Consistent marginals for the spin-½ Heisenberg two-leg ladder with a field along z

Each cell n ∈ ℤ has spins aₙ and bₙ of length ½ (ħ = 1), and

H = Σₙ [aₙ·aₙ₊₁ + bₙ·bₙ₊₁ + 0.5 aₙ·bₙ − 0.25 (aᶻₙ + bᶻₙ)].

Bound the ground-state energy per cell, e, by requiring a cluster's density matrix to look translation invariant.

Gaps and percentages come from the printed, rounded numbers, unless stated otherwise.

On the consecutive sites a₁, b₁, a₂, b₂, a₃ (written a₁…a₃), sharing each term equally among its copies gives

K = (1/2) (a₁·a₂ + a₂·a₃) + b₁·b₂ + (1/4) (a₁·b₁ + a₂·b₂) − (1/12) (aᶻ₁ + aᶻ₂ + aᶻ₃) − (1/8) (bᶻ₁ + bᶻ₂),

whose translates add up to H. The lowest sectors of K begin at −1.240 for total Sᶻ = −½ (10 states), −1.3236 for ½ (10) and −0.674 for 3/2 (5). So e ≥ −1.3236 (bounds are verified and rounded outwards). Averaged over translations, the true state has the same reduced density matrix (marginal) on a₁b₁a₂ and a₂b₂a₃, and minimizing ⟨K⟩ under that condition raises the bound to −1.2775. To see what matters, each row below requires one more operator to have the same mean on all its copies in the cluster. Each was picked for its gain and simplicity, from up to 13 tried at that step.

operator | copies' means in the previous optimal density matrix | e ≥ | part of the full gain so far | lost if only this row is dropped (from unrounded values)
aᶻₙ | 0.32, −0.17, 0.34 | −1.2864 | 81% | 65%
aₙ·bₙ | −0.145, −0.123 | −1.2854 | 83% | 3%
bˣₙaˣₙ₊₁ + bʸₙaʸₙ₊₁ | 0.074, 0.057 | −1.2839 | 86% | 4%
bᶻₙaᶻₙ₊₁ | 0.037, 0.022 | −1.2820 | 90% | 2%
aˣₙbᶻₙaˣₙ₊₁ + aʸₙbᶻₙaʸₙ₊₁ | 0.003, −0.004 | −1.2819 | 90% | 5%
bᶻₙ | 0.008, −0.003 | −1.2815 | 91% | 5%
aᶻₙbᶻₙaᶻₙ₊₁ | 0.002, −0.003 | −1.2795 | 96% | 4%

The multipliers of these conditions add terms that cancel between translates. Rounded, they give the certificate

K′ = 0.5 a₁·a₂ + 0.5 a₂·a₃ + b₁·b₂ + 0.14 a₁·b₁ + 0.36 a₂·b₂ − 0.04 aᶻ₁ − 0.17 aᶻ₂ − 0.04 aᶻ₃ + 0.32 bᶻ₁ − 0.57 bᶻ₂ + 0.18 (bˣ₁aˣ₂ + bʸ₁aʸ₂) − 0.18 (bˣ₂aˣ₃ + bʸ₂aʸ₃) + 0.16 bᶻ₁aᶻ₂ − 0.16 bᶻ₂aᶻ₃ + 0.92 (aˣ₁bᶻ₁aˣ₂ + aʸ₁bᶻ₁aʸ₂) − 0.92 (aˣ₂bᶻ₂aˣ₃ + aʸ₂bᶻ₂aʸ₃) + 0.86 aᶻ₁bᶻ₁aᶻ₂ − 0.86 aᶻ₂bᶻ₂aᶻ₃.

The lowest sectors of K′ begin at −1.28081 for total Sᶻ = −½, −1.279 for ½ and −0.979 for 3/2. So e ≥ −1.2809. The last row's −1.2795 uses the multipliers before rounding, and the full −1.2775 uses all the conditions, in separate certificates.

Matrix-product states of bond dimension χ give e ≤ −0.800 (χ = 2), −0.950 (χ = 4), −0.965 (χ = 8) and −0.969 (χ = 16 to 32). The best product state found has −0.637, so the correlation energy is about 0.332. The table's three lower bounds impose no condition, equal means for the terms of H, and equal marginals. The gap from the third to −0.969 is given relative to the correlation energy.

best cluster tried of each length | states | no condition | terms of H | marginals | gap | time
a₁…b₂ | 16 | −1.527 | −1.527 | −1.527 | 168% | 0.3 s
a₁…a₃ | 32 | −1.3236 | −1.2853 | −1.2775 | 93% | 0.07 s
b₁…a₄ | 64 | −1.153 | −1.078 | −1.062 | 28% | 0.07 s
a₁…a₄ | 128 | −1.136 | −1.063 | −1.051 | 25% | 0.1 s
a₁…b₄ | 256 | −1.127 | −1.051 | −1.051 | 25% | 0.3 s
a₁…a₅ | 512 | −1.099 | −1.030 | −1.015 | 14% | 2 s

Hence −1.015 ≤ e ≤ −0.969. The lower bound comes from the marginals on a₁…a₅, by a separate certificate that is not printed. On a₁…a₅, operators outside H close 25% of the gap left at −1.030.

uncertified mean (a selection) | optimum on 5 spins | on 9 | trial state
aₙ·aₙ₊₁ | −0.493 | −0.446 | −0.414
bₙ·bₙ₊₁ | −0.727 | −0.464 | −0.414
aₙ·bₙ | −0.110 | −0.203 | −0.271
aᶻₙ | 0.009 | 0.007 | 0.013
bᶻₙ | 0.001 | 0.006 | 0.013
bˣₙaˣₙ₊₁ + bʸₙaʸₙ₊₁ | 0.068 | 0.108 | 0.131
bᶻₙaᶻₙ₊₁ | 0.030 | 0.050 | 0.054
aˣₙbᶻₙaˣₙ₊₁ + aʸₙbᶻₙaʸₙ₊₁ | −0.001 | −0.002 | −0.005

The optimum has entropy 1.01 bits on a₁…a₃ but 2.16 on a₁b₁a₂, a drop that no translation-invariant state can have. On a₁…a₅ the drop is 0.97 bits.

With coefficient g on O = aᶻₙ + bᶻₙ, equal marginals within a₁…b₄ and freshly optimized trial states with χ ≤ 16 give:

g | e ≥ | e ≤ | product state | gap | ⟨O⟩ at the optimum | in the trial state
−0.125 | −1.051 | −0.968 | −0.628 | 24% | 0.000 | 0.000
−0.25 | −1.051 | −0.969 | −0.637 | 25% | 0.000 | 0.023
−0.375 | −1.051 | −0.975 | −0.653 | 24% | 0.000 | 0.069
−0.5 | −1.051 | −0.985 | −0.675 | 21% | 0.000 | 0.105
−0.75 | −1.072 | −1.020 | −0.737 | 18% | 0.155 | 0.174